A band-filling lower bound for the Hubbard model on the tetragonal lattice of chains at n = 2/5

Spin-½ electrons move on an infinite three-dimensional lattice. The bond vectors, in the lattice basis, are of two types:
  α (chains): (1,0,0), with t = 1
  β (between chains): (0,1,0), (0,0,1), with t = 0.7
Each site has six bonds.

  H = −Σ_bonds t T_ij + Σ_sites U d_i,

with T_ij = Σ_σ (c†_iσ c_jσ + h.c.), n_i = n_i↑ + n_i↓ and d_i = n_i↑ n_i↓. Here U = 6. There are n = 2/5 electrons per site, and e is the ground-state energy per site. How well does Pauli's principle for the Hubbard operators bound e?

Bounds are rounded outwards (lower ones down, upper ones up). Gaps and percentages come from the printed numbers.

All sites are equivalent, so a ground state averaged over lattice symmetries and spin rotations has ⟨n_iσ⟩ = 1/5. Split c_σ into ξ_σ = c_σ(1 − n_−σ) and η_σ = c_σ n_−σ. Their mean anticommutators are 4/5 and 1/5, with no cross term. On a site Σ_σ η†η = 2d and ξ†η = 0, so for any μ and λ, H − μN is a quadratic form in (ξ, η). Each level ε of the hopping matrix gives it the block [[ε − μ, ε − λ], [ε − λ, ε − μ + 3]]. Since 0 ≤ A†A ≤ {A, A†} for any sum A of these operators, the matching block of occupations lies between 0 and diag(4/5, 1/5). Its least energy f is the sum of the negative eigenvalues of that diagonal matrix times the form's block. They solve E² − τE + D = 0, with τ the product's trace and D its determinant. With both spins,
  e ≥ 0.4μ + 2 avg f(ε),
where avg is the mean over the levels.

The band is ε = −2 cos k₁ − 1.4 cos k₂ − 1.4 cos k₃. Let w sum the products of t over the walks of j steps from the origin to each site. By j:
    1: 1 on (−1,0,0), (1,0,0); 0.7 on (0,−1,0), (0,0,−1), (0,0,1), (0,1,0). Σw² = 3.96.
    2: 3.96 on (0,0,0); 1.4 on (−1,−1,0), (−1,0,−1), (−1,0,1), (−1,1,0), (1,−1,0), (1,0,−1), (1,0,1), (1,1,0); 1 on (−2,0,0), (2,0,0); 0.98 on (0,−1,−1), (0,−1,1), (0,1,−1), (0,1,1); 0.49 on (0,−2,0), (0,0,−2), (0,0,2), (0,2,0). Σw² = 38.1636.
    3: 8.88 on (−1,0,0), (1,0,0); 7.287 on 4 sites; 2.94 on 8 sites; 2.1 on 8 sites; 1.47 on 8 sites; 1.029 on 8 sites; 1 on (−3,0,0), (3,0,0); 0.343 on 4 sites. Σw² = 502.7676.
    4: 38.1636 on (0,0,0); 20.748 on 8 sites; 17.5224 on 4 sites; 15.76 on (−2,0,0), (2,0,0); 9.7216 on 4 sites; 5.88 on 8 sites; 4.116 on 16 sites; 2.94 on 8 sites; 2.8 on 8 sites; 1.4406 on 4 sites; 1.372 on 8 sites; 1 on (−4,0,0), (4,0,0); 0.9604 on 8 sites; 0.2401 on 4 sites. Σw² ≈ 7715.7.
The moment M_j = avg ε^j is (−1)^j w at the start, and M_2j = Σw². So M_2 = 3.96, M_4 = 38.1636, M_6 = 502.7676 and M_8 ≈ 7715.7, and odd ones vanish. Numbers marked ≈ are rounded from exact fractions, which the later steps use.

A site's |t| add up to 4.8, so x = ε/4.8 lies in [−1, 1], and any polynomial p(x) ≤ f there gives a bound. It suffices that p ≤ 0, p ≤ τ and p² − τp + D ≥ 0, which exact root isolation confirms. The mean of x^j is M_j/4.8^j, shown rounded where it is long.
  μ = −1.1, λ = −2.3: τ = ε + 1.7, D = 0.096ε − 0.1248, p = −2.125x² + 1.065x − 0.141, and −0.44 + 2(−0.141 − 2.125 × 0.17188) gives e ≥ −1.4525.
  μ = −1.8, λ = −2.9: τ = ε + 2.4, D = 0.128ε + 0.0368, p = −1.065x⁴ + 1.708x³ − 0.812x² + 0.102x − 0.004, and −0.72 + 2(−0.004 − 0.812 × 0.17188 − 1.065 × 0.071893) gives e ≥ −1.1603.
  μ = −1.7, λ = −2.7: τ = ε + 2.3, D = 0.16ε + 0.112, p = 1.828x⁶ − 1.346x⁵ − 2.56x⁴ + 2.735x³ − 0.637x² − 0.02x − 0.002, and −0.68 + 2(−0.002 − 0.637 × 0.17188 − 2.56 × 0.071893 + 1.828 × 0.041107) gives e ≥ −1.1208.
For the last, with each entry rounded from its exact value:
ε | τ | D | roots | f | p
−4.8 | −2.500 | −0.656 | −2.739, 0.239 | −2.739 | −2.740
−3.6 | −1.300 | −0.464 | −1.592, 0.292 | −1.592 | −1.664
−2.4 | −0.100 | −0.272 | −0.574, 0.474 | −0.574 | −0.583
−1.2 | 1.100 | −0.080 | −0.068, 1.168 | −0.068 | −0.088
0 | 2.300 | 0.112 | 0.050, 2.250 | 0 | −0.002
1.2 | 3.500 | 0.304 | 0.089, 3.411 | 0 | −0.015
2.4 | 4.700 | 0.496 | 0.108, 4.592 | 0 | −0.003
3.6 | 5.900 | 0.688 | 0.119, 5.781 | 0 | −0.026
4.8 | 7.100 | 0.880 | 0.126, 6.974 | 0 | −0.002

Upper bounds come from trial states. Uncorrelated sites, filled at random so as to minimize just the on-site terms, have energy 0. A Hartree–Fock state in a doubled cell (local spins up to 0.09, hardly any net spin) gives e ≤ −0.8874. Separate rods holding 2/3 of the bonds, in matrix-product states of bond dimension 50, give e ≤ −0.7983. A gap is the distance from a lower bound to −0.8874, relative to the energy 0.8874 gained over the uncorrelated sites.

Higher degrees use longer walks:
highest degree allowed | μ | λ | lower bound | gap | seconds
2 | −1.1 | −2.3 | −1.4525 | 64% | 0.3
4 | −1.8 | −2.9 | −1.1603 | 31% | 0.2
6 | −1.7 | −2.7 | −1.1208 | 26% | 0.2
8 | −1.56 | −2.53 | −1.0931 | 23% | 0.3
12 | −1.56 | −2.44 | −1.0800 | 22% | 0.4
16 | −1.6 | −2.33 | −1.0715 | 21% | 0.5
24 | −1.61 | −2.27 | −1.0670 | 20% | 0.9

Bounding the two parts of H separately gives −1.1307 for the free band (at degree 24) and 0 for the on-site term, a gap of 27%. The table's last row closes 26% of that. With λ = μ, so that no multiple of ξ†η = 0 is added to H − μ Σ c†c, degree 24 gives −1.1013 in place of −1.0670.

Anderson's bound instead spreads one cell of H − μN over equivalent terms of an operator h on the sites 011 101 110 111 112 211, numbered from 1, and takes its lowest level over all particle numbers. Sites are named by position, so 100 is the site at (1,0,0). The best weights, at μ = −0.91, round to
  h = −(T_14 + T_46)/2 − 1.4(T_24 + T_34 + T_45)/3 + 1.13(d_1 + d_6)/2 + 1.37(d_2 + d_3 + d_5)/3 + 3.5 d_4 − 0.11(n_1 + n_6)/2 − 0.12(n_2 + n_3 + n_5)/3 + 1.14 n_4.
With 0, 1, 2, … electrons the lowest levels are about 0.00, −0.68, −1.196, −1.193, −1.197, −1.184, −1.06, −0.66, −0.26, 0.19, 0.67, 2.92, 7.82. The proved minimum gives e ≥ −1.1966 − 0.91 × 0.4 = −1.5606. A separate certificate, not shown, has less rounded coefficients, and its own minimum over all particle numbers gives −1.5598.
Below, U varies, and new upper bounds are from mean-field states.
U | separate parts | degree 24 | cluster | upper bound
1.5 | −1.1307 | −1.0922 | −1.6654 | −1.0576
3 | −1.1307 | −1.0768 | −1.6229 | −0.9976
6 | −1.1307 | −1.0670 | −1.5598 | −0.8874
12 | −1.1307 | −1.0577 | −1.4843 | −0.7879
24 | −1.1307 | −1.0495 | −1.4145 | −0.7879
The cluster never beats the degree-24 bound here.

Result: −1.0670 ≤ e ≤ −0.8874, a gap of 20%. The lower bound comes from band filling at degree 24, by a separate certificate that is not shown.